A two-electron ZnO quantum dot in a magnetic field

Two electrons move in a continuous plane with ħω₀ = 0.5 meV of parabolic confinement and a perpendicular field of 2 T. ZnO is modelled by one band with m* = 0.3, dielectric constant 8.5 and |g*| = 2, taking 1 hartree = 27211.4 meV and μ_B = 0.057884 meV/T as exact. Is the ground state a singlet or a triplet?

Bounds on ε, on energies and on the fields at which levels change order are rounded outwards (lower ones down, upper ones up). Percentages come from the printed bounds.

In meV, ½ħω_c = 0.057884 × 2/0.3 = 0.3858933, ħω = √(0.5² + 0.3858933²) = 0.6315961, and the effective hartree is 27211.4 × 0.3/8.5² = 112.9885. So the relative motion is p² + r²/4 + λ/r with λ = √(112.9885/0.6315961) = 13.37511. If λ/r raises its lowest level of angular momentum m by ε, the energy is 0.6315961(2 + m + ε) − 0.3858933m, less 2 × 0.057884 × 2 = 0.231536 for the triplets of odd m. Only m ≥ 0 can win.

In the free state, Bazley gives ε ≥ min(λ/⟨r⟩, 2), and first order ε ≤ λ⟨r⟩/(2m + 1). The tangent 1/r ≥ 3/2a − r²/2a³ leaves an oscillator.
m | ⟨r⟩ | Bazley | a | tangent | first order
0 | √(π/2) | 2.000 | 3.1 | 6.4718 + 1(√0.1021 − 1), so 5.791 | 16.764
1 | (3/2)√(π/2) | 2.000 | 3.2 | 6.2696 + 2(√0.1836 − 1), so 5.126 | 8.382
2 | (15/8)√(π/2) | 2.000 | 3.3 | 6.0796 + 3(√0.2556 − 1), so 4.596 | 6.287
3 | (35/16)√(π/2) | 2.000 | 3.6 | 5.5730 + 4(√0.4266 − 1), so 4.185 | 5.239
4 | (315/128)√(π/2) | 2.000 | 3.8 | 5.2796 + 5(√0.5125 − 1), so 3.859 | 4.584
5 | (693/256)√(π/2) | 2.000 | 4 | 5.0157 + 6(√0.5820 − 1), so 3.593 | 4.126

Now let f be that state times n powers of r. Rayleigh–Ritz gives upper bounds, and the inner projection λ/r ≥ λ|g⟩⟨g|r|g⟩⁻¹⟨g|, on the functions g = (free Hamiltonian − energy)f, gives lower ones.
m | at λ = 0 | simple bounds | n = 8
0 | 1.263 | [4.920, 11.852] | [5.41116, 5.41117]
1 | 1.277 | [4.514, 6.572] | [4.86831, 4.86832]
2 | 1.755 | [4.657, 5.726] | [4.92203, 4.92204]
3 | 1.769 | [4.411, 5.078] | [4.61411, 4.61412]
4 | 2.246 | [4.683, 5.142] | [4.84149, 4.84150]
5 | 2.260 | [4.529, 4.867] | [4.65696, 4.65697]
The tangent at a = 4.2 puts m = 6 above 4.635 even with the Zeeman term, and rises by about 0.12 for each further m. So the ground state is the m = 3 triplet, with the m = 4 singlet 0.22737 to 0.22739 meV higher. Of the listed m, the simple bounds would leave m = 1, 2, 3, 4 and 5 open.

The first five m have these energies at other fields, where a higher m may lie lower.
B (T) | ħω | λ | m = 0 | m = 1 | m = 2 | m = 3 | m = 4
0 | √(0.25 + 0²) = 0.5000 | 15.03 | [4.555, 4.556] | [4.610, 4.611] | [4.763, 4.764] | [4.994, 4.995] | [5.283, 5.284]
0.5 | √(0.25 + 0.09647²) = 0.5092 | 14.90 | [4.617, 4.618] | [4.518, 4.519] | [4.637, 4.638] | [4.719, 4.720] | [4.975, 4.976]
1 | √(0.25 + 0.1929²) = 0.5359 | 14.52 | [4.794, 4.795] | [4.545, 4.546] | [4.636, 4.637] | [4.579, 4.580] | [4.815, 4.816]
3 | √(0.25 + 0.5788²) = 0.7649 | 12.15 | [6.235, 6.236] | [5.405, 5.406] | [5.441, 5.442] | [4.907, 4.908] | [5.154, 5.155]
4 | √(0.25 + 0.7718²) = 0.9196 | 11.08 | [7.151, 7.152] | [6.040, 6.041] | [6.070, 6.071] | [5.327, 5.328] | [5.613, 5.614]
6 | √(0.25 + 1.158²) = 1.261 | 9.466 | [9.059, 9.060] | [7.397, 7.398] | [7.441, 7.442] | [6.311, 6.312] | [6.708, 6.709]

These selected pairs of levels provably change order:
m | n | between (T) | width/upper end | time
0 and 1 | 2 | not resolved | – | –
0 and 1 | 3 | not resolved | – | –
0 and 1 | 4 | not resolved | – | –
0 and 1 | 6 | 0.17666 and 0.17699 | 0.19% | 0.28 s
0 and 1 | 8 | 0.17688 and 0.17689 | 0.0057% | 0.19 s
1 and 3 | 8 | 1.10966 and 1.10967 | 0.00090% | 0.21 s